A particle in a wavy disc with the harmonics 2 and 4

A hard wall follows (1.25ρ cos t, ρ sin t), with ρ = 1 − 0.15 cos 2t − 0.05 cos 4t. Bound the lowest eigenvalue λ of the continuum −∇² inside.

Bounds, including those on the sums u and v, are rounded outwards (lower ones down, upper ones up). Percentages come from the printed bounds.

The area is 1.265625π, so Faber–Krahn gives λ ≥ 4.569. In polar coordinates, these two sums solve −∇²ψ = k²ψ exactly, for k = 2.14 and 2.18:

u = J₀(2.14r) − 0.1 J₂(2.14r) cos 2θ − 1.3 J₄(2.14r) cos 4θ − 7.9 J₆(2.14r) cos 6θ − 150 J₈(2.14r) cos 8θ − 3300 J₁₀(2.14r) cos 10θ
v = J₀(2.18r) − 0.12 J₂(2.18r) cos 2θ − 1.2 J₄(2.18r) cos 4θ − 7.2 J₆(2.18r) cos 6θ − 130 J₈(2.18r) cos 8θ − 2800 J₁₀(2.18r) cos 10θ

Along the part of the wall that symmetry doesn't repeat, with each term rounded to four decimals and left out if that gives zero:

t | r, θ | u on the wall | v on the wall
0° | 1.000, 0.0° | 0.1440 − 0.0383 − 0.0562 − 0.0140 − 0.0056 − 0.0016 = 0.0283 | 0.1215 − 0.0469 − 0.0554 − 0.0141 − 0.0056 − 0.0016 = −0.0021
7.5° | 1.012, 6.0° | 0.1299 − 0.0380 − 0.0535 − 0.0120 − 0.0041 − 0.0009 = 0.0214 | 0.1074 − 0.0465 − 0.0527 − 0.0122 − 0.0041 − 0.0009 = −0.0090
15° | 1.044, 12.1° | 0.0920 − 0.0366 − 0.0433 − 0.0053 + 0.0009 + 0.0013 = 0.0090 | 0.0691 − 0.0448 − 0.0427 − 0.0054 + 0.0009 + 0.0013 = −0.0216
22.5° | 1.088, 18.3° | 0.0408 − 0.0336 − 0.0216 + 0.0077 + 0.0090 + 0.0037 = 0.0060 | 0.0177 − 0.0410 − 0.0212 + 0.0077 + 0.0090 + 0.0037 = −0.0241
30° | 1.133, 24.8° | −0.0100 − 0.0282 + 0.0138 + 0.0240 + 0.0140 + 0.0020 = 0.0156 | −0.0331 − 0.0344 + 0.0135 + 0.0243 + 0.0139 + 0.0021 = −0.0137
37.5° | 1.169, 31.5° | −0.0490 − 0.0202 + 0.0567 + 0.0330 + 0.0057 − 0.0053 = 0.0209 | −0.0720 − 0.0246 + 0.0557 + 0.0334 + 0.0057 − 0.0053 = −0.0071
45° | 1.189, 38.7° | −0.0697 − 0.0099 + 0.0918 + 0.0226 − 0.0134 − 0.0078 = 0.0136 | −0.0925 − 0.0121 + 0.0901 + 0.0228 − 0.0134 − 0.0079 = −0.0130
52.5° | 1.190, 46.2° | −0.0708 + 0.0019 + 0.1015 − 0.0046 − 0.0211 + 0.0018 = 0.0087 | −0.0936 + 0.0023 + 0.0996 − 0.0046 − 0.0210 + 0.0018 = −0.0155
60° | 1.175, 54.2° | −0.0554 + 0.0141 + 0.0783 − 0.0282 − 0.0055 + 0.0077 = 0.0110 | −0.0783 + 0.0172 + 0.0769 − 0.0285 − 0.0055 + 0.0079 = −0.0103
67.5° | 1.151, 62.6° | −0.0296 + 0.0254 + 0.0304 − 0.0295 + 0.0129 + 0.0004 = 0.0100 | −0.0526 + 0.0310 + 0.0299 − 0.0298 + 0.0129 + 0.0004 = −0.0082
75° | 1.126, 71.5° | −0.0020 + 0.0345 − 0.0232 − 0.0098 + 0.0119 − 0.0051 = 0.0063 | −0.0251 + 0.0421 − 0.0228 − 0.0099 + 0.0119 − 0.0052 = −0.0090
82.5° | 1.107, 80.7° | 0.0189 + 0.0403 − 0.0635 + 0.0138 − 0.0032 − 0.0003 = 0.0060 | −0.0042 + 0.0492 − 0.0624 + 0.0139 − 0.0032 − 0.0003 = −0.0070
90° | 1.100, 90.0° | 0.0267 + 0.0423 − 0.0783 + 0.0239 − 0.0117 + 0.0041 = 0.0070 | 0.0035 + 0.0517 − 0.0770 + 0.0241 − 0.0117 + 0.0042 = −0.0052

A fine grid with a bound on the second derivative proves u ≥ 0.0051 and v ≤ −0.0021 on the whole wall. As v(0) = 1, a nodal domain of v lies inside, so λ ≤ 2.18² = 4.7524. If u were negative somewhere inside, that nodal domain would have the level 2.14², and so by Faber–Krahn an area of at least 1.262π. For r ≤ 0.1, |Jₘ(x)| ≤ (x/2)ᵐ/m! gives u ≥ J₀(0.214) − 0.001 > 0. The remaining area 1.255625π is too small. So u is positive, and by Barta λ ≥ 2.14² = 4.5796. Linear programs for the coefficients, which must leave a margin for the gaps in the grid, give:

highest order | lower | upper | gap/upper | time
0 | 4.07 | 5.79 | 30% | 0.2 s
2 | 4.07 | 5.28 | 23% | 0.3 s
4 | 4.46 | 4.86 | 8.2% | 0.3 s
8 | 4.60 | 4.74 | 3.0% | 0.4 s
14 | 4.649 | 4.685 | 0.77% | 0.6 s
22 | 4.6623 | 4.6711 | 0.19% | 0.8 s
34 | 4.6654 | 4.6680 | 0.056% | 1.3 s

The best lower bound, 4.6654, beats Faber–Krahn by 2.1%.